Lower bounds from smaller clusters, for charges (−2, −2, +2, +3) of masses (5, 5, 1.5, 1)

Four point charges move in continuous three-dimensional space, with H = Σ pᵢ²/2mᵢ + Σᵢ<ⱼ qᵢqⱼ/rᵢⱼ and ħ = 1. Particles 1 to 4 have charges −2, −2, +2, +3 and masses 5, 5, 1.5, 1. E is the bottom of the spectrum, at zero total momentum, with identical particles symmetric in space. Labels such as 13 name groups of particles. Bound E by splitting H.

Bounds are rounded outwards (lower ones down, upper ones up). Gaps, and percentages of them, come from the printed numbers.

If H is split into pieces, E is at least the sum of their ground energies. An attraction −g/r with kinetic energy νk²/2, where the momentum k is conjugate to the separation, has the ground energy −g²/(2ν). An isolated pair has ν = 1/mᵢ + 1/mⱼ:
attracting pairs | g | ν | energy alone
13, 23 | 4 | 13/15 | −9.231
14, 24 | 6 | 1.2 | −15

Drop the repulsions (12, 34) and divide each particle's kinetic energy equally among its attractions. Rounded down, the pairs get ν₁₃ = ν₂₃ = 13/30; ν₁₄ = ν₂₄ = 0.6, so E ≥ −½[2 × 16/(13/30) + 2 × 36/0.6] ≥ −96.924. Tuning the shares was found to gain under 1%.

At zero total momentum p₁ can be eliminated, and any combination Σcₙpₙ with cⱼ − cᵢ = 1 (and c₁ = 0) is conjugate to the separation of i and j. A semidefinite program picks
k₁₃ = 0.37p₂ + p₃ + 0.23p₄, ν₁₃ = 0.569
k₁₄ = 0.38p₂ + 0.24p₃ + p₄, ν₁₄ = 0.835
k₂₃ = −0.37p₂ + 0.63p₃ − 0.14p₄, ν₂₃ = 0.569
k₂₄ = −0.38p₂ − 0.15p₃ + 0.62p₄, ν₂₄ = 0.835
To three decimals, Σνk² is 0.397p₂² + 0.862p₃² + 1.197p₄² + 0.403p₂·p₃ + 0.397p₂·p₄ + 0.407p₃·p₄, and twice the kinetic energy is 0.4p₂² + 0.867p₃² + 1.2p₄² + 0.4p₂·p₃ + 0.4p₂·p₄ + 0.4p₃·p₄. Unrounded, the latter minus the former is positive semidefinite. So E ≥ −½[2 × 16/0.569 + 2 × 36/0.835] ≥ −71.234.

A triple can also keep part of a repulsion. Each takes a positive part of the kinetic form, which fixes its three ν (rounded here, with their shares of the isolated values; the rest of each is spent in triples that lack that pair). Its energy is at least inf (hφ)/φ for its Hamiltonian h and any φ > 0 (Barta). Here log φ is a polynomial of 255 terms in compactified distances, and Bernstein expansions verify the infimum. With optimized shares:
134 (and likewise 234): potential −2.76/r₁₃ − 2.64/r₁₄ + 3/r₃₄, with ν₁₃ = 0.4538 (52%), ν₁₄ = 0.4152 (35%), ν₃₄ = 0.1936 (12%). Its pair 13 alone would have −8.393, and the triple is above −8.4897.
123: potential −1.24/r₁₃ − 1.24/r₂₃ + 1/r₁₂, with ν₁₃ = 0.2987 (34%), ν₂₃ = 0.2987 (34%), ν₁₂ = 0.0063 (1.6%). Its pair 13 alone would have −2.574, and the triple is above −3.5178.
124: potential −3.36/r₁₄ − 3.36/r₂₄ + 3/r₁₂, with ν₁₄ = 0.7068 (59%), ν₂₄ = 0.7068 (59%), ν₁₂ = 0.0193 (4.8%). Its pair 14 alone would have −7.986, and the triple is above −10.1215.
So E ≥ −2 × 8.4897 − 3.5178 − 10.1215 ≥ −30.619.

From above, 200 correlated Gaussians give E ≤ −26.022, in ball arithmetic. Relative to that energy:
pieces | E ≥ | gap | seconds
pairs, equal shares | −96.924 | 272% | –
pairs, mixed momenta | −71.234 | 174% | 0.02
triples | −30.619 | 18% | 60
Thus −30.619 ≤ E ≤ −26.022, from the row for triples. Triples close 90% of the gap that pairs leave.

The rest is uncertified. The triples' own trial energies add up to −30.374, so up to about 5.3% of their gap comes from bounding them, and the rest from the splitting. With the repulsions dropped, the best triples would give about −68.0. In the Gaussian state the repulsion is 11.2 (12) and 13.4 (34), or 54% of the pairs' gap of 45.212. Each triple's mean in that state exceeds its bound. The last column is the loss, relative to |E|, of the best splitting without that triple and its copies.
triple | mean | excess, over all copies | loss without it
134 (×2) | −7.0048 | 2.9698 | 59%
123 | −2.8899 | 0.6279 | 4.6%
124 | −9.1231 | 0.9984 | 42%

The relaxations' optimal ⟨1/r⟩, beside the Gaussian state's:
pairs | coupling | pairs' optimum | triples' optimum | Gaussians
12 | +4 | dropped | 2.5 | 2.80
13, 23 | −4 | 7.03 | 3.8 | 3.42
14, 24 | −6 | 7.19 | 4.1 | 4.10
34 | +6 | dropped | 1.5 | 2.23